TM gap above band 4 of a hexagonal photonic crystal of round rods, with plane group p3m1

Light in the plane of an infinite crystal obeys −∇²E = (2πν)² εE, for the field perpendicular to the plane, where ν is 1 over the vacuum wavelength. The cell is spanned by two unit vectors 120° apart. With centres in fractional coordinates, ε = 4 in a disc of radius 0.09 centred at (1/3, 2/3); ε = 4 in discs of radius 0.07 centred at (0.3, 0.15), (0.85, 0.15) and (0.85, 0.7); and ε = 1 elsewhere. Bound max ν₄(k) and min ν₅(k) over the Brillouin zone.

Bounds, including that on |k|, are rounded outwards (lower ones down, upper ones up). So are the percentages that bound gap/midgap, which come from the printed bounds on ν.

Wave vectors are listed in the reciprocal basis, so exp(2πi G·r) is periodic for integers G = (h, j), and |G|² = (4/3)[h² + hj + j²]. The discs fill f = π×0.09²/(√3/2) ≈ 0.02938 and 3×π×0.07²/(√3/2) ≈ 0.05333 of the cell. So ε has mean 1.248 and Fourier coefficients 3 × Σ f F S, where F = 2J₁(x)/x at x = 2π|G| × radius, and S is the mean of exp(−2πi G·r) over the centres. These are the first few, with each entry calculated from unrounded values:

G | G² | x | F | S | coefficient
(1, 0) | 4/3 | 0.65, 0.51 | 0.948, 0.968 | −0.5 − 0.866i, 0.289 + 0.222i | 0.003 − 0.038i
(1, 1) | 4 | 1.13, 0.88 | 0.848, 0.906 | 1, −0.301 | 0.031
(2, 0) | 16/3 | 1.31, 1.02 | 0.801, 0.876 | −0.5 + 0.866i, −0.476 + 0.830i | −0.102 + 0.178i
(2, 1) | 28/3 | 1.73, 1.34 | 0.671, 0.791 | −0.5 − 0.866i, −0.074 + 0.407i | −0.039 + 0.0003i
(3, 0) | 12 | 1.96, 1.52 | 0.591, 0.737 | 1, −0.364 + 0.402i | 0.009 + 0.047i
(2, 2) | 16 | 2.26, 1.76 | 0.483, 0.660 | 1, 0.873 | 0.135
(3, 1) | 52/3 | 2.35, 1.83 | 0.450, 0.636 | −0.5 + 0.866i, 0.214 − 0.119i | 0.002 + 0.022i

Write [g] for a function's matrix in the kept plane waves. Ritz's method, with [ε], gives upper bounds. By Cauchy–Schwarz, multiplication by a positive g is at least the operator that is [1/g]⁻¹ on those waves and 0 on the rest. Apply that to g = c − ε, with a constant c > 4. The omitted waves then decouple and see ε = c. So replacing [ε] by c − [1/g]⁻¹ gives lower bounds, so long as each omitted wave has |k + G|² ≥ cν².

Symmetry and time reversal leave 1/12 of the zone, a triangle with corners Γ = (0, 0), M = (1/2, 0) and K = (1/3, 1/3). There |k| ≤ 0.6667, so c = (least omitted |G| − 0.6667)²/1.38², rounded down, serves up to ν = 1.38. Where a coarse search puts the edges:

waves | next G² | c | ν₄ at K | ν₅ at Γ | time
13 | 16/3 | 1.41 | ≤ 1.031, no lower bound | ≤ 1.131, no lower bound | 4 ms
43 | 52/3 | 6.42 | [0.938, 1.009] | [1.106, 1.129] | 14 ms
121 | 48 | 20.5 | [0.9919, 0.9978] | [1.1251, 1.1273] | 69 ms
349 | 388/3 | 60.1 | [0.9959, 0.9973] | [1.12650, 1.12685] | 1.0 s

With 349 waves, the symmetry points and corners have:

k | vacuum ν² | ν₄ | ν₅
Γ | 0, 4/3 (×6) | [0.941, 0.943] | [1.126, 1.127]
M | 1/3 (×2), 1 (×2), 7/3 (×4) | [0.875, 0.877] | [1.275, 1.277]
K | 4/9 (×3), 16/9 (×3) | [0.995, 0.998] | [1.294, 1.295]

The quadratic form is convex in k. So on a triangle, the top Ritz value in the centre's four lowest states is greatest at a corner, and bounds ν₄ from above. Five triangles give ν₄ ≤ 1.0253:

corners | its ν there
Γ, M, (1/6, 1/6) | 1.0064, 0.8988, 0.9757
(1/6, 1/6), (1/3, 1/12), K | 0.9611, 0.9450, 1.0253
(1/3, 1/12), (5/12, 1/6), (1/3, 5/24) | 0.9289, 0.9643, 0.9821
(1/3, 1/12), M, (5/12, 1/6) | 0.9251, 0.8818, 0.9704
(1/3, 5/24), (5/12, 1/6), K | 0.9794, 0.9713, 1.0122

For ν₅, take the lower-bound form, replace it by its tangent in k at the centre, and add a large penalty, of rank four, on its own four lowest states there. The least eigenvalue is then at most ν₅², and concave in k, so it's least at a corner. Five triangles give ν₅ ≥ 1.1032:

corners | its ν there
Γ, (1/8, 0), (1/12, 1/12) | 1.1032, 1.1386, 1.1332
(1/12, 1/12), (1/4, 0), (1/6, 1/6) | 1.1280, 1.1755, 1.1616
(1/8, 0), (1/4, 0), (1/12, 1/12) | 1.1409, 1.1830, 1.1232
(1/6, 1/6), M, K | 1.1438, 1.2408, 1.2518
(1/4, 0), M, (1/6, 1/6) | 1.1847, 1.2601, 1.1335

Now bisect the worst cell repeatedly, each half keeping its parent's bound if that is better.

triangles | max ν₄ ≤ | min ν₅ ≥ | gap/midgap ≥ | time
1 + 1 | 1.0554 | 0.9934 | not proved | 0.4 s
5 + 5 | 1.0253 | 1.1032 | 7.3% | 2.3 s
20 + 20 | 0.9975 | 1.1262 | 12.1% | 9.5 s
80 + 80 | 0.9973 | 1.1264 | 12.1% | 38 s

So 0.9973 < ν < 1.1264 has no TM mode. Conversely ν₄ ≥ 0.9959 at K and ν₅ ≤ 1.12685 at Γ, which encloses both edges and limits the ratio to 12.4%. Before rounding, the cutoff's uncertainty in those two levels makes up 95% of the enclosures' combined width. Those two Ritz states hold 63% and 7.5% of their electric energy where ε = 4.

TE modes fill this gap: band 4 runs from below 0.956 at M to above 1.23 at K.

With 151 waves and other sizes:

radius | max ν₄ | min ν₅
0.075, 0.055 | [1.068, 1.078] | [1.140, 1.142]
0.085, 0.065 | [1.015, 1.023] | [1.131, 1.134]
0.095, 0.075 | [0.966, 0.974] | [1.117, 1.120]
0.105, 0.085 | [0.923, 0.930] | [1.097, 1.101]

Raising ε anywhere lowers every frequency, so 1.078 < ν < 1.097 stays free of TM modes even if each radius errs independently by up to 0.015.